Young-diagram inequalities for the SU(3) strip of corner-sharing triangles with pendant sites

For each n ∈ ℤ, the sites aₙ, bₙ and cₙ have three states (colours), P swaps two sites, and

H = Σₙ [2 [P(aₙ, bₙ) + P(bₙ, aₙ₊₁)] + 4 P(aₙ, aₙ₊₁) + 3 P(bₙ, cₙ)].

Bound the ground-state energy per cell, e, in exact rationals.

Bounds and percentage ranges are rounded outwards (lower ends down, upper ends up), but values after ≈ are rounded to the nearest. The gap and percentages come from the printed bounds.

Averaged over n, let x = ⟨P(aₙ, bₙ) + P(bₙ, aₙ₊₁)⟩/2, y = ⟨P(aₙ, aₙ₊₁)⟩ and z = ⟨P(bₙ, cₙ)⟩, so that e = 4x + 4y + 3z. A block here is two groups of sites, with one coupling inside each and one between them. The sum P(A) of all swaps in a group equals Σ(column − row) over the boxes of its Young diagram, which has at most three rows and is written by row lengths. The swaps across are P(A; B) = P(A ∪ B) − P(A) − P(B), and α⊗β → γ gives the diagrams of A, B and A ∪ B. A block's lowest level, averaged over its images under the lattice's symmetries, is a linear inequality on the means, and a linear program combines these.

Single bonds give x ≥ −1, y ≥ −1 and z ≥ −1, so e ≥ −4 − 4 − 3 = −11. Such blocks of three gain nothing in x, y and z alone.

Blocks of four sites:
- P(a₁, b₁, a₃; a₂) is least for [21]⊗[1] → [211], at −2 − 0 = −2, so x + 2y ≥ −2 (the last optimum had −3).
- P(a₁, c₁, a₂; b₁) is least for [21]⊗[1] → [211], at −2 − 0 = −2, so 2x + z ≥ −2 (was −3).
Then e = 2(x + 2y) + (2x + z) + 2z ≥ −4 − 2 − 2 = −8. An optimal point is x = −1/2, y = −3/4, z = −1.

Blocks of five sites:
- P(a₁, b₁, b₂, a₃; a₂) is least for [22]⊗[1] → [221], at −2 − 0 = −2, tied with [31]⊗[1] → [311], so x + y ≥ −1 (was −5/4).
Then e = 4(x + y) + 3z ≥ −4 − 3 = −7. An optimal point is x = 0, y = −1, z = −1. Such blocks of six gain nothing in x, y and z alone.

All two-group blocks of up to six among seven consecutive sites (ordered a₁, b₁, c₁, a₂, …), with 13 unknowns, stay at −7.

From above, take products of antisymmetrized blocks. A swap is −1 inside one, and between blocks its mean is the chance of equal colours. Periods of 1, 2, 3 and 4 cells were searched.
- Single sites, repeated every two cells: give colour 1 to a₁, c₁, c₂, colour 2 to b₁, b₂ and colour 3 to a₂. Then x = 0, y = 0 and z = 0, so e ≤ 0.
- Pairs, repeated every four cells: antisymmetrize a₁a₂ in colours {1, 2}, b₁c₁ in colours {1, 3}, b₂c₂ in colours {1, 3}, a₃a₄ in colours {2, 3}, b₃c₃ in colours {1, 2} and b₄c₄ in colours {1, 3}. Then x = 1/4, y = (−2×1 + 2×1/4)/4 = −3/8 and z = −1, so e ≤ −7/2 = −3.5.
- Up to three sites, repeated every three cells: antisymmetrize a₁a₂a₃ in a singlet, b₁c₁ in colours {1, 2}, b₂c₂ in colours {1, 2} and b₃c₃ in colours {1, 2}. Then x = 1/3, y = (−2×1 + 1/3)/3 = −5/9 and z = −1, so e ≤ −35/9 ≈ −3.8889.

Numerically, weighted clusters of 9 sites certify e ≥ −6.330 (0.6 s for the best cluster tried), and a matrix-product state of bond dimension 32 certifies e ≤ −5.452 (3 s). The gap between the rational bounds −7 and −35/9 is 3.11, about 34% of the best upper bound's depth below the infinite-temperature energy of 11/3. By the numerical bounds, the rational lower bound's own error is 21 to 50% of that gap.

The matrix-product state has x = −0.226, y = −0.504 and z = −0.845 (uncertified).